One qubit and three modes with rotating-wave, quadrature and anisotropic coupling

With Pauli matrices X, Y, Z and untruncated oscillators a, b and c, in units of a's quantum,
H = a†a + 2b†b + 0.5c†c + [(0.5X − 0.5iY)a† + h.c.] + [0.5iYb† + h.c.] + [(0.6X − 0.3iY)c† + h.c.].
Bound the ground energy E from below, by sums of squares and by constraints on the ground state's moments.

Bounds are rounded outwards (lower ones down, upper ones up). Gaps and percentages come from the printed numbers, unless stated otherwise.

H is real and commutes with Z(−1)^(a†a + b†b + c†c). A Ritz state with up to 12 quanta gives E ≤ −1.1897865, which is S ≈ 1.19 below the uncoupled level at 0. Dropping the squares A†A with A = 0.5X − 0.5iY + a, 2A†A with A = 0.25iY + b and 0.5A†A with A = 1.2X − 0.6iY + c leaves −1.525 − 1.22Z, so E ≥ −2.7450, a gap of 1.3 S.

Any other squares A†A may be dropped too, if what remains acts on the qubit alone. Letting A combine a, a†, b, b†, c, c† and qubit operators of the same symmetry gives −1.7426, closing 64% of that gap. Further terms in A, the best pair first, with the runners-up in brackets:
Zc and Zc†: −1.3168, 92% closed (in their place, the pair with Za would reach about −1.4530 and that with Zb −1.6724).
Za and Za†: −1.2528, 96% closed (in their place, the pair with Zb would reach about −1.3001).

Pruned and rounded, such a certificate is H = R + Σ Qᵢⱼvᵢ†vⱼ, with Q positive semidefinite and given by its lower triangle:
v = (X, iY, a, a†, b, c, c†, Zc, Zc†),
Q = [0.34; 0.06, 0.88; 0.42, −0.29, 0.92; 0.08, 0.21, 0, 0.08; 0, 0.5, 0, 0, 2; −0.02, −0.15, −0.06, −0.05, 0, 0.14; 0.07, 0.15, 0.05, 0.06, 0, −0.07, 0.07; 0.04, 0.33, −0.07, 0.08, 0, −0.06, 0.05, 0.2; 0.04, 0.22, −0.08, 0.07, 0, −0.05, 0.06, 0.07, 0.09].
Expanding reproduces H's terms with oscillators, for example:
Xa: 0.42 + 0.08 = 0.5
iYa: 0.29 + 0.21 = 0.5
iYb: −0.5
Xc: −0.02 + 0.07 + 0.33 + 0.22 = 0.6
iYc: −0.04 + 0.04 + 0.15 + 0.15 = 0.3
a†a: 0.92 + 0.08 = 1
b†b: 2
c†c: 0.14 + 0.07 + 0.2 + 0.09 = 0.5
ac: 0.05 − 0.05 = 0
c†a: −0.06 + 0.06 = 0
What remains is R = −1.46, so E ≥ −1.46. This short version closes 83% of the first gap.

Allowing every A that is linear in the oscillators is the same as minimizing ⟨H⟩ over moments of degree 2 with all ⟨A†A⟩ ≥ 0, and gives −1.2504. An eigenstate also has ⟨[H, O]⟩ = 0, which that optimum violates. Of the most violated cases, these four gain most, with shares from unrounded bounds:
[H, Xc] = −0.6 − 0.3Z − 0.5Xc + Zac − Za†c − Zbc + Zb†c + 0.6(Zc² − Zc†c) has the mean 0.25. Imposed alone, it closes 45% of what is left.
[H, Xa] = −0.5 − 0.5Z − Xa + Za² − Za†a − Zab + Zb†a + 0.6(Zac − Zc†a) has the mean 0.14. Imposed alone, it closes 8.0% of what is left.
[H, iYc] = −0.3 − 0.6Z − 0.5iYc − Zac − Za†c − 1.2(Zc² + Zc†c) has the mean −0.29. Imposed alone, it closes 6.7% of what is left.
[H, iYa] = −0.5 − 0.5Z − iYa − Za² − Za†a − 1.2(Zac + Zc†a) has the mean −0.093. Imposed alone, it closes 1.7% of what is left.
A ground state has ⟨O†[H, O]⟩ ≥ 0 as well, since O cannot lower its energy. The cases that limit the fourth moments are
O = a²: ⟨Xa†²a − iYa†²a + 2a†²a²⟩ ≤ 0.
O = ab: ⟨0.5i(Ya†b†a − Ya†b†b) + 0.5Xa†b†b + 3a†b†ab⟩ ≤ 0.
O = ac: ⟨0.6Xa†c†a − 0.3iYa†c†a + 0.5Xa†c†c − 0.5iYa†c†c + 1.5a†c†ac⟩ ≤ 0.
O = b²: ⟨iYb†²b + 4b†²b²⟩ ≤ 0.
O = bc: ⟨0.6Xb†c†b − 0.3iYb†c†b + 0.5iYb†c†c + 2.5b†c†bc⟩ ≤ 0.
O = c²: ⟨1.2Xc†²c − 0.6iYc†²c + c†²c²⟩ ≤ 0.

In the table O runs over the products whose commutator fits the degree, and ⟨Oᵢ†[H, Oⱼ]⟩ is a positive matrix.
constraints | moments | lower bound | gap/S | time
degree 2: squares | 31 | −1.2504 | 0.051 | 9 ms
and [H, O] | 31 | −1.2098 | 0.017 | 10 ms
and O†[H, O] | 31 | −1.2098 | 0.017 | 20 ms
degree 4: squares alone | 219 | −1.2504 | 0.051 | 90 ms
and O†[H, O] for O = a², ab, ac, b², bc, c² | 219 | −1.2014 | 0.0098 | 70 ms
and [H, O] | 219 | −1.1917 | 0.0016 | 0.1 s
and O†[H, O] | 219 | −1.1897885 | 1.7e-6 | 0.3 s
Squares of degree 4 alone gain nothing, as their quartic terms cannot cancel. The solver's residuals are bounded with the ground state's ‖aᵏψ‖ ≤ 1, ‖bᵏψ‖ ≤ 0.25ᵏ and ‖cᵏψ‖ ≤ 1.8ᵏ, which follow from taking those powers for O. Maximizing ⟨H⟩ under the last row's constraints gives E ≤ −1.1867 with no trial state.

With ⟨H⟩ held below the Ritz bound, the sixth row encloses these moments of the equal mixture of ground states:
moment | first row's optimum (uncertified) | proved
⟨Xa⟩ | −0.450 | [−0.401, −0.390]
⟨iYa⟩ | −0.194 | [−0.22, −0.20]
⟨iYb⟩ | 0.119 | [0.124, 0.128]
⟨Xc⟩ | −0.947 | [−0.80, −0.75]
⟨iYc⟩ | −0.162 | [−0.18, −0.16]
⟨a²⟩ | 0.128 | [0.08, 0.10]
⟨a†a⟩ | 0.231 | [0.186, 0.195]
⟨b†b⟩ | 0.016 | [0.017, 0.020]
⟨c†c⟩ | 0.967 | [0.66, 0.74]